The order of the levels of an exponential wall

In the continuum in three dimensions, H = −∇² + V(r) (ħ = 1, mass ½), with V(r) = 0.25e^r. A level's label starts with its number of radial nodes plus one. In what order do the lowest levels come, and how short a proof does each step have?

Bounds are rounded outwards (lower ones down, upper ones up), and each staircase's heights away from the curve that it bounds, sometimes with an extra margin. Gaps between levels come from the printed numbers.

At a fixed energy ε, the reduced radial function obeys w″ = Qw, with Q = ℓ(ℓ + 1)/r² + (V − ε). By Sturm's theorem its zeros count the sector's levels below ε, and raising Q can only remove zeros. So a staircase above Q can prove that one level is below ε, and a staircase below Q that the next is above. The table lists consecutive levels from a validated integration, with the running number of states, not counting spin. It then gives the uncertified kinetic energy, the gap to the next level, between the middles of their intervals and relative to the lower one's kinetic energy, a separating ε, and the fewest steps found for the two staircases, with at most 60 each and round radii.

level | E between | states | ⟨T⟩ | gap | ε | steps
1s | 2.194 and 2.195 | 1 | 1.02 | 132% | 2.9 | 4 + 3
1p | 3.543 and 3.544 | 4 | 1.81 | 80% | 4.3 | 8 + 4
1d | 4.984 and 4.985 | 9 | 2.70 | 5.8% | – | none found
2s | 5.140 and 5.141 | 10 | 2.86 | 48% | 5.8 | 7 + 4
1f | 6.515 and 6.516 | 17 | 3.66 | 7.2% | – | none found
2p | 6.780 and 6.781 | 20 | 3.92 | 34% | 7.5 | 15 + 5
1g | 8.132 and 8.133 | 29 | 4.70 | 7.8% | 8.3 | 35 + 50
2d | 8.497 and 8.498 | 34 | 5.04 | 2.9% | – | none found
3s | 8.643 and 8.644 | 35 | 5.18 | – | – | –

Three of these pairs of staircases are written out below. On a step of height ±k², let a be k times its length. Then y = w′/w becomes k(y + k tanh a)/(k + y tanh a) for +k², and k(y − k tan a)/(k + y tan a) for −k². w starts at zero, and the last step adds a zero if it's entered with y < −k. A wall is an infinitely high step, which starts w at zero or ends the count. Each row gives the radius where a step ends, its height (proved in interval arithmetic), a, the new y and the zeros so far. The proof itself uses unrounded a and y.

For 1p < 4.3, Q = 2/r² − 4.3 + 0.25e^r, and a staircase above Q must give at least one zero:
r | height | a | y | zeros
0.41 | wall | – | ∞ | 0
0.76 | 7.98 | 0.9887 | 3.733 | 0
1.1 | −0.3 | 0.1862 | 1.589 | 0
2.05 | −1.88 | 1.303 | −0.6517 | 0
2.4 | −1.19 | 0.3818 | −1.434 | 0
2.85 | 0.27 | 0.2338 | −3.586 | 0
3.7 | 5.96 | 2.075 | 2.883 | 1
∞ | wall | – | – | 1

For 1d > 4.3, Q = 6/r² − 4.3 + 0.25e^r, and a staircase below Q must give no zeros:
r | height | a | y | zeros
1.1 | 1.409 | 1.306 | 1.375 | 0
2.75 | −0.968 | 1.623 | −0.7853 | 0
3.5 | 0.404 | 0.4767 | −1.114 | 0
∞ | 4.468 | – | k ≈ 2.114 | 0

For 2s < 5.8, Q = 0.25e^r − 5.8, and a staircase above Q must give at least two zeros:
r | height | a | y | zeros
1.15 | −5.01 | 2.574 | −3.511 | 0
2.2 | −3.54 | 1.976 | 0.1644 | 1
2.5 | −2.75 | 0.4975 | −0.6985 | 1
2.8 | −1.68 | 0.3888 | −1.578 | 1
3.2 | 0.34 | 0.2332 | −3.801 | 1
4 | 7.85 | 2.241 | 3.254 | 2
∞ | wall | – | – | 2

For 1f > 5.8, Q = 12/r² − 5.8 + 0.25e^r, and a staircase below Q must give no zeros:
r | height | a | y | zeros
1.35 | 1.74 | 1.781 | 1.396 | 0
2.9 | −1.07 | 1.603 | −0.8198 | 0
3.4 | 0.17 | 0.2062 | −1.235 | 0
∞ | 2.72 | – | k ≈ 1.649 | 0

For 2p < 7.5, Q = 2/r² − 7.5 + 0.25e^r, and a staircase above Q must give at least two zeros:
r | height | a | y | zeros
0.21 | wall | – | ∞ | 0
0.39 | 38.17 | 1.112 | 7.677 | 0
0.55 | 6.02 | 0.3926 | 3.962 | 0
0.71 | −0.45 | 0.1073 | 2.377 | 0
0.88 | −3.02 | 0.2954 | 1.305 | 0
1.1 | −4.31 | 0.4567 | 0.2176 | 0
2.05 | −5.08 | 2.141 | 4.392 | 1
2.5 | −4.13 | 0.9145 | 0.4607 | 1
2.7 | −3.5 | 0.3742 | −0.2498 | 1
2.9 | −2.71 | 0.3292 | −0.8567 | 1
3.1 | −1.74 | 0.2638 | −1.471 | 1
3.3 | −0.53 | 0.1456 | −2.242 | 1
3.6 | 1.81 | 0.4036 | −4.775 | 1
4.3 | 11.04 | 2.326 | 3.696 | 2
∞ | wall | – | – | 2

For 1g > 7.5, Q = 20/r² − 7.5 + 0.25e^r, and a staircase below Q must give no zeros:
r | height | a | y | zeros
1.45 | 3.07 | 2.541 | 1.774 | 0
1.85 | −0.07 | 0.1058 | 1.020 | 0
3 | −1.28 | 1.301 | −0.7213 | 0
3.5 | −0.26 | 0.2550 | −1.353 | 0
∞ | 2.41 | – | k ≈ 1.552 | 0